Quantum Max Cut on a graph with 8 vertices and 13 edges

On 8 qubits, hᵢⱼ = (1 − SWAPᵢⱼ)/2 projects on a singlet. Bound the top eigenvalue λ of Σ hᵢⱼ over the 13 edges 1–2, 1–4, 2–3, 2–4, 2–7, 2–8, 3–4, 4–5, 4–6, 5–6, 5–8, 6–7, 7–8.

Bounds are rounded outwards (lower ones down, upper ones up). Percentages come from the printed bounds, and the share of λ that the matching achieves is rounded down.

Any state's score bounds λ from below. A maximum cut, {1,3,6,8} | {2,4,5,7}, misses 2–4, 2–7, 4–5, and scores 10/2 as a product state. Singlets on the matching 1–4, 2–3, 5–8, 6–7 leave 1/4 on the other edges, and score 4 + 9/4 = 6.25.

From above, a star of d edges has Σh ≤ (d+1)/2, so the positive parts of 2⟨h⟩ − 1 form a fractional matching. Its dual, yᵢ + yⱼ ≥ 1 with y = 1/2 on every vertex, gives λ ≤ (13 + 4)/2 = 8.5.

Squares of Hermitian operators are nonnegative, and expand by h² = h and {hᵢⱼ, hᵢₖ} = (hᵢⱼ + hᵢₖ − hⱼₖ)/2. Images are under the 8 symmetries generated by (1 3), (5 6)(7 8) and (2 4)(5 7)(6 8).
  (5 − 2(h₁₂ + h₂₃ + h₂₇ + h₂₈))² = 25 − 10(h₁₂ + h₂₃ + h₂₇ + h₂₈) − 2(h₁₃ + h₁₇ + h₁₈ + h₃₇ + h₃₈ + h₇₈), weight 11, 2 images
  (9 − 4(h₂₇ + h₇₈) − 6h₆₇)² = 81 − 36(h₂₇ + h₇₈) − 48h₆₇ − 12(h₂₆ + h₆₈) − 8h₂₈, weight 3, 4 images
  (3 − 2(h₁₂ + h₁₄ + h₂₄))² = 9 − 6(h₁₂ + h₁₄ + h₂₄), weight 30, 2 images
  (3 − 2(h₂₇ + h₂₈ + h₇₈))² = 9 − 6(h₂₇ + h₂₈ + h₇₈), weight 8, 2 images
The weighted sum is ≥ 0, with constant 2×11×25 + 4×3×81 + 2×30×9 + 2×8×9 = 2206. Dropping non-edges, each coefficient of −h should reach 290:
  1–2, 1–4, 2–3, 3–4: 11×10 + 30×6 = 290
  2–4: 2×30×6 = 360
  2–7, 2–8, 4–5, 4–6: 11×10 + 3×36 + 3×8 + 8×6 = 290
  5–6, 7–8: 11×2 + 2×3×36 + 8×6 = 286, short by 4 each
  5–8, 6–7: 2×3×48 = 288, short by 2 each
Since h ≤ 1, λ ≤ (2206 + 12)/290 < 7.6483.

Diagonalization certifies 7.06317 ≤ λ ≤ 7.06318. Measured from the lower end, the stars are 20% off and these squares 8.3%. At level k of a hierarchy, a semidefinite program finds the best sum of squares of degree-k polynomials in Paulis or swaps:
  Pauli level 1 (9 moments): λ ≤ 8.9501, 27% off
  swap level 1 (54 moments): λ ≤ 7.1547, 1.3% off
  Pauli level 2 (54 moments): λ ≤ 7.0747, 0.16% off
  swap level 1 plus products of two edges (112 moments, 0.2 s): λ ≤ 7.06318, <0.001% off

Uncertified ⟨h⟩ at swap level 1 (in brackets, the top eigenstate), for one edge of each symmetry class: 0.69 (0.74) on 1–2, 0.08 (0.02) on 2–4, 0.37 (0.29) on 2–7, 0.62 (0.69) on 5–6, 0.79 (0.79) on 5–8. The relaxation puts 7.567 on the 21 pairs within {1,2,4…8}, where a total spin ≥ 1/2 allows (7 − 1)(7 + 3)/8 = 7.5. That constraint with its symmetry images gives 7.1242, closing 33% of the gap.

Total spin 4 scores 0. For each lower total spin S, the top eigenvalue, and its bound from swap level 1 with ⟨hS²⟩ = S(S+1)⟨h⟩ imposed:
  S = 3, irrep [7,1], dimension 8 − 1 = 7: x/2 ≈ 3.281, where x² − 9x + 16 = 0; bound 3.281
  S = 2, irrep [6,2], dimension 28 − 8 = 20: x/2 ≈ 5.335, where x⁴ − 28x³ + 279x² − 1164x + 1708 = 0; bound 5.430
  S = 1, irrep [5,3], dimension 56 − 28 = 28: x/2 ≈ 6.430, where x³ − 28x² + 251x − 724 = 0; bound 6.684
  S = 0, irrep [4,4], dimension 70 − 56 = 14: x/2 ≈ 7.063, where x³ − 29x² + 254x − 620 = 0; bound 7.077
Only S = 0 has a bound reaching λ.

By the printed squares alone, the matching achieves 6.25/7.6483 ≥ 81.7% of λ.